Bose–Hubbard model on the two-leg ladder at filling 1

Each site of the infinite two-leg ladder holds any number of bosons, n = b†b. A site has 2 leg bonds and 1 rung bond.
H = −Σ_leg K_ij − Σ_rung K_ij + Σ u_i, with K_ij = b_i†b_j + h.c. and u = n(n − 1).
Bound e, the lowest energy per site at mean density ⟨n⟩ = 1.

Bounds and percentage ranges are rounded outwards (lower ends down, upper ends up). Gaps and other percentages come from the printed numbers.

Anderson's bound writes H as a sum of overlapping cluster Hamiltonians h, each at least its lowest level. A chemical potential handles the density: replacing u by v = u + 1.2n shifts e by 1.2. Each h conserves N = Σ n, so small N can be diagonalized (levels at or near the minimum are rounded down, to certified floors). For the tail of large N, h is bounded by a sum of one-site floors, since ±K_ij ≤ n_i + n_j.
A leg bond has h = −K₁₂ + (1/3)(v₁ + v₂). On |1, 1⟩, |2, 0⟩ (symmetrized) it is [0.8, −2; −2, 22/15]. For N = 0…4 the lowest levels are 0, −0.6, −0.8943, −0.87, −0.524. For whole n the floor is (1/3)n² − (14/15)n ≥ 0.7n − 29/15 on each end, so h ≥ 0.7N − 58/15, which is at least −0.3667 from N = 5 on.
A rung bond has the same h as a leg bond.
So e ≥ −1.2 − 0.8943 + 1/2 × (−0.8943) ≥ −2.542.

For the star of bonds around a site, let h be 0.61u + 0.67n at the centre, plus the mean of 0.26u + 0.65n − K over its 2 leg neighbours, plus 0.13u + 0.32n − 0.5K for its rung neighbour. For N = 0…8 the lowest levels are 0, −0.387, −0.608, −0.712, −0.7166, −0.628, −0.449, −0.184, 0.168. For whole n the floor is 0.61n² − 1.44n ≥ 0.3n − 1.13 on the centre, 0.13n² − 0.305n ≥ 0.3n − 0.69 on each of 2 tips and 0.13n² − 0.31n ≥ 0.3n − 0.7 on one tip, so h ≥ 0.3N − 3.21, which is at least −0.51 from N = 9 on. The stars add up to H with u replaced by u + 1.64n, so e ≥ −1.64 − 0.7166 ≥ −2.357.

Trial states bound e from above. The best Gutzwiller product of one-site states that was found has probabilities P(0), P(1), … ≈ 0.289, 0.466, 0.205, 0.037, 0.003, <0.001, … with |⟨b⟩| = 0.98. From its unrounded amplitudes, on-site energy 0.674 and hopping −2.869 give e ≤ −2.195. Products of clusters of 2 sites, holding all the rung bonds, give −2.206. Matrix-product states of bond dimension 2, 4, 8 and 12 give −2.239, −2.253, −2.255 and −2.255.

In the table, a cluster's bonds first have equal weights within a class, each with its share of its ends. Then each u, n and bond gets its own weight. The chemical potential is optimized for every entry. Sectors up to the listed N are certified one by one, on symmetric states, which hold the lowest level by Perron–Frobenius. A double star is a bond and every bond that touches it. 'With all neighbours' adds every adjacent site, and all bonds among them. Gaps from the reweighted bounds to −2.255 are relative to T = 2.88, the size of the hopping energy in the matrix-product state.
clusters | sites | N ≤ | states in the largest sector | e ≥ (equal) | e ≥ (reweighted) | gap | seconds
bonds | 2, 2 | 24 | 13 | −2.542 | −2.542 | 10% | 0.4
stars | 4 | 10 | 161 | −2.360 | −2.357 | 3.5% | 0.3
4-rings | 4 | 10 | 76 | −2.370 | −2.370 | 4.0% | 0.08
double stars | 6, 6 | 15 | 7752 | −2.320 | −2.311 | 1.9% | 3
two 4-rings on one bond | 6 | 15 | 3936 | −2.316 | −2.310 | 1.9% | 0.9
bonds with all neighbours | 6, 6 | 15 | 7752 | −2.316 | −2.310 | 1.9% | 3

Once averaged over the lattice's symmetries, a state has the same ⟨n⟩, ⟨u⟩ and ⟨K⟩ throughout each class, and reweighting exploits that. The optimum of the equally weighted bonds with all neighbours has these uncertified averages (leaving out a cluster whose bonds' best weights are nearly 0, where any missing share lies):
part | averages | its best share of the class's u or K
α: 2 sites of degree 3 | ⟨n⟩ = 1.00, ⟨u⟩ = 0.597 | 0.68
β: 2 sites of degree 1 | ⟨n⟩ = 1.00, ⟨u⟩ = 0.536 | 0.10
γ: 2 sites of degree 2 | ⟨n⟩ = 1.00, ⟨u⟩ = 0.578 | 0.22
1 leg bond α–α | ⟨K⟩ = 1.91 | 0.47
2 leg bonds α–β | ⟨K⟩ = 1.94 | 0.41
2 rung bonds α–γ | ⟨K⟩ = 1.92 | 0.99
1 leg bond γ–γ | ⟨K⟩ = 1.95 | 0.11
After reweighting, ⟨u⟩ = 0.589 on sites, ⟨K⟩ = 1.93 on leg bonds and ⟨K⟩ = 1.93 on rung bonds. Leaving the weights of n, of u or of the bonds unoptimized gives −2.311, −2.315 or −2.315. With all weights free, also making equivalent sites agree on every P(n) up to n = 4 adds nothing visible. Thus −2.310 ≤ e ≤ −2.255, and the Gutzwiller bound is too high by 2.0% to 4.0% of T.

With the hopping scaled by s, using reweighted two 4-rings on one bond:
s | e ≥ | Gutzwiller e ≤ | its largest |⟨b⟩|
1/4 | −0.265 | −0.189 | 0.83
1/2 | −0.895 | −0.801 | 0.94
3/4 | −1.592 | −1.485 | 0.97
5/4 | −3.039 | −2.918 | 0.98
3/2 | −3.773 | −3.647 | 0.99
2 | −5.252 | −5.119 | 0.99
As e is concave in s, the true hopping energy at s = 1 is at least (−5.252 + 2.255)/1 = −2.997 and at most (−2.255 + 0.895)/0.5 = −2.72.